Quenched free energy of a disordered three-state Potts chain in fields

Each site of an infinite chain has one of three colours. A step adds a site, with weight u, v or w for its colour, times x if it repeats the last one. Steps are independently of type A with (u, v) = (1, 4) or B with (u, v) = (4, 1), equally likely, and x = 4 and w = 1 throughout. Bound γ = lim ⟨ln Z⟩/N = −βf per step.

Bounds are rounded outwards (lower ones down, upper ones up), as are the least and greatest ratios below. Gaps come from the printed numbers.

The state is the last colour. From the old state (row) to the new (column), the transfer matrices are A = [4 4 1; 1 16 1; 1 4 4] and B = [16 1 1; 4 4 1; 4 1 4].

By Jensen, averaging Z itself bounds γ from above: (1/2)A + (1/2)B = [20 5 2; 5 20 2; 5 5 8]/2 has the characteristic polynomial 4λ³ − 96λ² + 675λ − 1350 and top eigenvalue (33 + 3√41)/4 ≈ 13.0523, so γ ≤ 2.5690. Multiplying each type's matrix by some c > 0 only adds ⟨ln c⟩ to γ, but can improve this annealed bound (Morita). Here that gains nothing. Such weights on runs of 2, 3 and 4 steps give 2.5521, 2.54970 and 2.54924. From below, ln Z is convex in the entries' logarithms, so each entry may be replaced by its geometric mean: [8 2 1; 2 8 1; 2 2 4] has eigenvalue 10.6056, and γ ≥ 2.3613.

End the product of matrices with the column e = (1, 3, 1), which doesn't change γ. A step M after the k steps W multiplies Z by a weighted mean of the ratios of WMe's components to We's, whatever came earlier. So the mean logarithms of the least and greatest ratio bound γ.
k = 0: Ae = (17, 50, 17): 50/3 to 17; Be = (20, 17, 11): 17/3 to 20. So (1/2) ln(50/3) + (1/2) ln(17/3) ≤ γ ≤ (1/2) ln 17 + (1/2) ln 20, or 2.274 ≤ γ ≤ 2.915.
k = 1: AAe = (285, 834, 285): 417/25 to 285/17; ABe = (159, 303, 132): 303/50 to 159/17; BAe = (339, 285, 186): 285/17 to 339/20; BBe = (348, 159, 141): 159/17 to 87/5. So (1/4) ln(417/25) + (1/4) ln(303/50) + (1/4) ln(285/17) + (1/4) ln(159/17) ≤ γ ≤ (1/4) ln(285/17) + (1/4) ln(159/17) + (1/4) ln(339/20) + (1/4) ln(87/5), or 2.417 ≤ γ ≤ 2.686.
k = 2: AAAe = (4761, 13914, 4761): 16.683 to 1587/95; AABe = (1980, 5139, 1899): 6.161 to 132/19; ABAe = (2682, 5085, 2223): 16.782 to 894/53; ABBe = (2169, 3033, 1548): 10.009 to 723/53; BAAe = (5679, 4761, 3114): 1587/95 to 16.753; BABe = (2979, 1980, 1467): 132/19 to 993/113; BBAe = (5895, 2682, 2385): 894/53 to 16.940; BBBe = (5868, 2169, 2115): 723/53 to 489/29. The unrounded ratios give 2.493 ≤ γ ≤ 2.605.
k = 3: AAAAe = (79461, 232146, 79461): 16.684 to 16.690; AAABe = (30375, 86103, 30132): 6.188 to 6.380; AABAe = (33291, 86265, 31914): 16.786 to 16.814; AABBe = (22356, 52245, 20493): 10.166 to 621/55; ABAAe = (44874, 84969, 37179): 16.709 to 16.732; ABABe = (21303, 36126, 16767): 7.104 to 7.943; ABBAe = (36693, 51192, 26163): 16.878 to 16.918; ABBBe = (34263, 42687, 23004): 14.074 to 15.797; BAAAe = (94851, 79461, 52002): 16.689 to 16.703; BAABe = (38718, 30375, 20655): 6.379 to 6.818; BABAe = (50220, 33291, 24705): 16.813 to 16.859; BABBe = (39285, 22356, 17901): 621/55 to 13.188; BBAAe = (98739, 44874, 39933): 16.731 to 16.750; BBABe = (51111, 21303, 19764): 7.942 to 8.671; BBBAe = (99387, 36693, 35802): 16.917 to 16.938; BBBBe = (98172, 34263, 34101): 15.796 to 16.731. The unrounded ratios give 2.525 ≤ γ ≤ 2.573.

Gaps are relative to the plain annealed bound's excess over the last row's midpoint, 0.0199.
k | sequences | γ ≥ | γ ≤ | gap | time
3 | 16 | 2.525 | 2.573 | 241% | <0.01 s
4 | 32 | 2.539 | 2.559 | 101% | <0.01 s
5 | 64 | 2.5451 | 2.5532 | 41% | <0.01 s
6 | 128 | 2.5474 | 2.5508 | 17% | <0.01 s
7 | 256 | 2.5484 | 2.5499 | 7.5% | <0.01 s
8 | 512 | 2.54884 | 2.54943 | 3.0% | <0.01 s
10 | 2,048 | 2.549086 | 2.549187 | 0.51% | 0.01 s
12 | 8,192 | 2.549127 | 2.549146 | 0.095% | 0.05 s
14 | 32,768 | 2.5491349 | 2.5491380 | 0.016% | 0.2 s
16 | 131,072 | 2.54913620 | 2.54913672 | 0.0026% | 0.8 s

The periodic chain AB = [84 21 12; 84 66 21; 48 21 21] grows at 2.4240 per step, below γ. Long pure stretches, with eigenvalues (21 + 3√17)/2 and (21 + 3√17)/2, give 2.8145, above γ.